The quadrupole polarizability of a two-scale Coulomb well, in two dimensions

One particle moves in the 2D continuum with H = −½∇² + V and V = −1/(6r) + [4/9 − 1/(3r)]/[1 + (1/3) exp(2r/3)]. The positive function ψ = exp(−r) + (1/3) exp(−r/3) solves Hψ = Eψ with E = −1/18, and so is the ground state. For W = r² cos 2φ, bound α = 2⟨Wψ|(H − E)⁻¹|Wψ⟩/⟨ψ|ψ⟩ from both sides, using only averages in ψ. Bounds are rounded outwards. Widths are taken from the printed bounds; other table entries, intermediate steps and diagnostics use unrounded values.

As an exception, percentages come from the printed numbers.

The density ψ² has ⟨r²⟩ = 321/56, ⟨r³⟩ = 1587/56, ⟨r⁴⟩ = 43005/224, ⟨r⁵⟩ = 105075/64 and ⟨r⁶⟩ = 4303215/256. With u = rψ′/ψ, ⟨u²r²⟩ = 6015/224, ⟨u²r³⟩ = 91575/448 and ⟨u²r⁴⟩ = 505125/256, and by parts ⟨2urᵏ⟩ = −(k + 2)⟨rᵏ⟩. The angular factor Y = cos 2φ has mean square 1/2, and −r²∇²Y = 4Y.

For a trial response Fψ, the energy above E is ½⟨|∇F|²⟩, so Hylleraas's principle reads α ≥ ⟨4FW − |∇F|²⟩. With F = f(r)Y this is (1/2)⟨4fr² − f′² − 4f²/r²⟩. The best multiple of r² gives Kirkwood's α ≥ (1/2)×(43005/112)²/(321/7) ≈ 1607. Adding r³ gives the matrix [321/7, 7935/28; 7935/28, 559065/224] and source v = (43005/112, 105075/32), so f = 0.8138 r² + 1.223 r³ and α ≥ (1/2)×4329.07 ≈ 2164.5.

From above, take any flow J that carries the induced charge, −∇·(ψ²J) = 2ψ²W. Then ⟨4FW − |∇F|²⟩ = ⟨|J|² − |J − ∇F|²⟩, so α ≤ ⟨|J|²⟩ (Thomson's principle), with no need for a gap. For J = aY r̂ + br∇Y, any a(r) fixes 4b = 2r³ + ra′ + (1 + 2u)a, and α ≤ (1/2)⟨a² + 4b²⟩. A purely angular flow gives α ≤ (1/2)⟨r⁶⟩ = 4303215/512 ≈ 8405. For a = cr, the bound is (1/8)[4303215/64 − 2×(43005/28)c + Bc²], with B = 4×(6015/224) − 8×(321/56) = 3447/56. At c = 28670/1149 it is α ≤ 3615. Two terms have B = [3447/56, 43965/112; 43965/112, 1557645/448] and the source 4v, so a = 3.076 r + 3.430 r² and α ≤ 2182.3.

With n terms on each side (powers 2, 3, 4, 5, … in f, and one lower in a):
n | ms | α ≥ | α ≤ | width/α
1 | 0.9 | 1600 | 3620 | 93%
2 | 3 | 2164 | 2183 | 0.88%
3 | 6 | 2167.4 | 2171.8 | 0.20%
4 | 7 | 2167.5 | 2169.4 | 0.088%
6 | 18 | 2167.8 | 2169.1 | 0.060%
8 | 34 | 2168.04 | 2168.40 | 0.017%
12 | 77 | 2168.062 | 2168.090 | 0.0013%

Before rounding, the width is exactly ⟨|J − ∇F|²⟩. The flow accounts for 72% of it at n = 1 and 79% at n = 2. Kirkwood's value, 1607.55, is 26% too low. Read backwards with the last row, Unsöld's α ≤ 2⟨W²⟩/Δ limits the gap Δ from E to this channel's spectrum to at most 0.08856, which says less than the continuum's threshold, 1/18 above E.